Lower bounds from smaller clusters, for charges (+3, +3, −2, −2, −2) of masses (10, 10, 1.5, 1.5, 1)

Five point charges move in continuous three-dimensional space, with H = Σ pᵢ²/2mᵢ + Σᵢ<ⱼ qᵢqⱼ/rᵢⱼ and ħ = 1. Particles 1 to 5 have charges +3, +3, −2, −2, −2 and masses 10, 10, 1.5, 1.5, 1. E is the bottom of the spectrum, at zero total momentum, with identical particles symmetric in space. Labels such as 13 name groups of particles. Bound E by splitting H.

Bounds are rounded outwards (lower ones down, upper ones up). Gaps, and percentages of them, come from the printed numbers.

If H is split into pieces, E is at least the sum of their ground energies. An attraction −g/r with kinetic energy νk²/2, where the momentum k is conjugate to the separation, has the ground energy −g²/(2ν). An isolated pair has ν = 1/mᵢ + 1/mⱼ:
attracting pairs | g | ν | energy alone
13, 14, 23, 24 | 6 | 23/30 | −23.48
15, 25 | 6 | 1.1 | −16.36

Drop the repulsions (12, 34, 35, 45) and divide each particle's kinetic energy equally among its attractions. Rounded down, the pairs get ν₁₃ = ν₁₄ = ν₂₃ = ν₂₄ = 11/30; ν₁₅ = ν₂₅ = 8/15, so E ≥ −½[4 × 36/(11/30) + 2 × 36/(8/15)] ≥ −263.87. Better, particle 1 gives 0.5 to 13 and 0.5 to 14; 2 gives 0.5 to 23 and 0.5 to 24; 3 gives 0.5 to 13 and 0.5 to 23; 4 gives 0.5 to 14 and 0.5 to 24; 5 gives 0.5 to 15 and 0.5 to 25. Then ν₁₃ = ν₁₄ = ν₂₃ = ν₂₄ = 0.3833; ν₁₅ = ν₂₅ = 0.5, and E ≥ −½[4 × 36/0.3833 + 2 × 36/0.5] ≥ −259.85.

At zero total momentum p₁ can be eliminated, and any combination Σcₙpₙ with cⱼ − cᵢ = 1 (and c₁ = 0) is conjugate to the separation of i and j. A semidefinite program picks
k₁₃ = 0.288p₂ + p₃ + 0.174p₄ + 0.176p₅, ν₁₃ = 0.487
k₁₄ = 0.288p₂ + 0.174p₃ + p₄ + 0.176p₅, ν₁₄ = 0.487
k₁₅ = 0.174p₂ + 0.106p₃ + 0.106p₄ + p₅, ν₁₅ = 0.627
k₂₃ = −0.288p₂ + 0.712p₃ − 0.114p₄ − 0.112p₅, ν₂₃ = 0.487
k₂₄ = −0.288p₂ − 0.114p₃ + 0.712p₄ − 0.112p₅, ν₂₄ = 0.487
k₂₅ = −0.174p₂ − 0.068p₃ − 0.068p₄ + 0.826p₅, ν₂₅ = 0.627
To three decimals, Σνk² is 0.2p₂² + 0.765p₃² + 0.765p₄² + 1.097p₅² + 0.2p₂·p₃ + 0.2p₂·p₄ + 0.2p₂·p₅ + 0.201p₃·p₄ + 0.199p₃·p₅ + 0.199p₄·p₅, and twice the kinetic energy is 0.2p₂² + 0.767p₃² + 0.767p₄² + 1.1p₅² + 0.2p₂·p₃ + 0.2p₂·p₄ + 0.2p₂·p₅ + 0.2p₃·p₄ + 0.2p₃·p₅ + 0.2p₄·p₅. Unrounded, the latter minus the former is positive semidefinite. So E ≥ −½[4 × 36/0.487 + 2 × 36/0.627] ≥ −205.27.

A triple can also keep part of a repulsion. Each takes a positive part of the kinetic form, which fixes its three ν (rounded here, with their shares of the isolated values; the rest of each is spent in triples that lack that pair). Its energy is at least inf (hφ)/φ for its Hamiltonian h and any φ > 0 (Barta). Here log φ is a polynomial of 255 terms in compactified distances, and Bernstein expansions verify the infimum. With optimized shares:
134 (and likewise 234): potential −1.74/r₁₃ − 1.74/r₁₄ + 2/r₃₄, with ν₁₃ = 0.1665 (22%), ν₁₄ = 0.1665 (22%), ν₃₄ = 0.0263 (2.0%). Its pair 13 alone would have −9.092, and the triple is above −9.176.
135 (and likewise 145, 235, 245): potential −1.56/r₁₃ − 1.95/r₁₅ + 2/r₃₅, with ν₁₃ = 0.1513 (20%), ν₁₅ = 0.2363 (21%), ν₃₅ = 0.0847 (5.1%). Its pair 15 alone would have −8.046, and the triple is above −8.136.
123 (and likewise 124): potential −2.7/r₁₃ − 2.7/r₂₃ + 3.33/r₁₂, with ν₁₃ = 0.3297 (43%), ν₂₃ = 0.3297 (43%), ν₁₂ < 0.0001. Its pair 13 alone would have −11.06, and the triple is above −11.098.
125: potential −2.1/r₁₅ − 2.1/r₂₅ + 2.34/r₁₂, with ν₁₅ = 0.3650 (33%), ν₂₅ = 0.3650 (33%), ν₁₂ < 0.0001. Its pair 15 alone would have −6.041, and the triple is above −6.651.
So E ≥ −2 × 9.176 − 4 × 8.136 − 2 × 11.098 − 6.651 ≥ −79.75.

From above, 300 correlated Gaussians give E ≤ −56.64, in ball arithmetic. Relative to that energy:
pieces | E ≥ | gap | seconds
pairs, equal shares | −263.87 | 366% | –
pairs, tuned shares | −259.85 | 359% | –
pairs, mixed momenta | −205.27 | 262% | 0.02
triples | −79.75 | 41% | 100
Thus −79.75 ≤ E ≤ −56.64, from the row for triples. Triples close 84% of the gap that pairs leave.

The rest is uncertified. The triples' own trial energies add up to −79.03, so up to about 3.1% of their gap comes from bounding them, and the rest from the splitting. With the repulsions dropped, the best triples would give about −196. In the Gaussian state the repulsion is 32.7 (12), 14.7 (34) and 24.9 (35, 45), or 49% of the pairs' gap of 148.63. Each triple's mean in that state exceeds its bound. The last column is the loss, relative to |E|, of the best splitting without that triple and its copies.
triple | mean | excess, over all copies | loss without it
134 (×2) | −6.090 | 6.172 | 14%
135 (×4) | −5.259 | 11.508 | 31%
123 (×2) | −9.538 | 3.120 | 70%
125 | −4.350 | 2.301 | 11%

The relaxations' optimal ⟨1/r⟩, beside the Gaussian state's:
pairs | coupling | pairs' optimum | triples' optimum | Gaussians
12 | +9 | dropped | 2.5 | 3.63
13, 14, 23, 24 | −6 | 12.3 | 5.6 | 5.68
15, 25 | −6 | 9.57 | 4.5 | 4.10
34 | +4 | dropped | 0.74 | 3.68
35, 45 | +4 | dropped | 0.78 | 3.11